The critical coupling of a well with an algebraic tail in three dimensions

(a) A particle in three dimensions has H = p² − λv, with ħ = 1, v = y²(1 + y) and y = 1/(1 + r²). Enclose the coupling λ₁ above which it has a negative level with angular momentum ℓ = 3.
(b) As in (a), with v = y²(1 + 3y).

Bounds are rounded outwards (lower ones down, upper ones up). Gaps and percentages come from the rounded numbers as printed.

(a) Writing ψ = r³Yf(r), with Y a spherical harmonic, makes f a radial function in 9 dimensions, with ∇²f = f″ + 8f′/r and weight r⁸. Below, f, g, h and both sides of the rule for −∇² carry an unwritten factor y^(7/2), which gives the zero-energy decay. Let G invert f ↦ −∇²f; here −∇² takes yⁿ to (4n + 14)[(n + 9/2)yⁿ⁺² − nyⁿ⁺¹]. Then 1/λ₁ is the top eigenvalue of the positive Birman–Schwinger operator K = Gv. The trace of K is ∫rv dr/7 = 3/28, so λ₁ ≥ 28/3 > 9.33.

For f > 0 and g = Kf, −∇²g = vf, so Barta's inequality and the Rayleigh quotient of g give inf f/g ≤ λ₁ ≤ ∫vfg/∫vg². Integrals use ∫yⁿ⁺¹/∫yⁿ = (2n + 5)/(2(n + 7)) with that factor squared and the weight, in units of ∫y².

With f = 1, vf = y² + y³ and g = (1/693)h, where h = 13 + 7y.
  (13 + 7y)(f/g − 69/2) = 489/2 − 483y/2 ≥ 0
  ∫vfh = 13 + 10 + 77/40 = 997/40
  ∫vh² = 169 + 351/2 + 2541/40 + 637/80 = 33279/80
So λ₁ ≥ 69/2 = 34.5 and λ₁ ≤ 693·(997/40)/(33279/80) < 41.53.

So 34.50 ≤ λ₁ ≤ 41.53, a gap of 17% of λ₁ itself. Numerically (uncertified) λ₁ ≈ 41.221. On the same scale the lower bounds 9.33 and 34.50 miss it by 77% and 16%, and the upper by 0.75%.

(b) The trace of K is ∫rv dr/7 = 5/28, so λ₁ ≥ 28/5 = 5.6.

With f = 1, vf = y² + 3y³ and g = (1/693)h, where h = 17 + 21y.
  (17 + 21y)(f/g − 18) = 387 − 378y ≥ 0
  ∫vfh = 17 + 36 + 693/40 = 2813/40
  ∫vh² = 289 + 1581/2 + 28413/40 + 17199/80 = 32077/16
So λ₁ ≥ 18 and λ₁ ≤ 693·(2813/40)/(32077/16) < 24.31.

So 18.00 ≤ λ₁ ≤ 24.31, a gap of 26% of λ₁ itself. Numerically (uncertified) λ₁ ≈ 23.823. On the same scale the lower bounds 5.60 and 18.00 miss it by 76% and 24%, and the upper by 2.0%.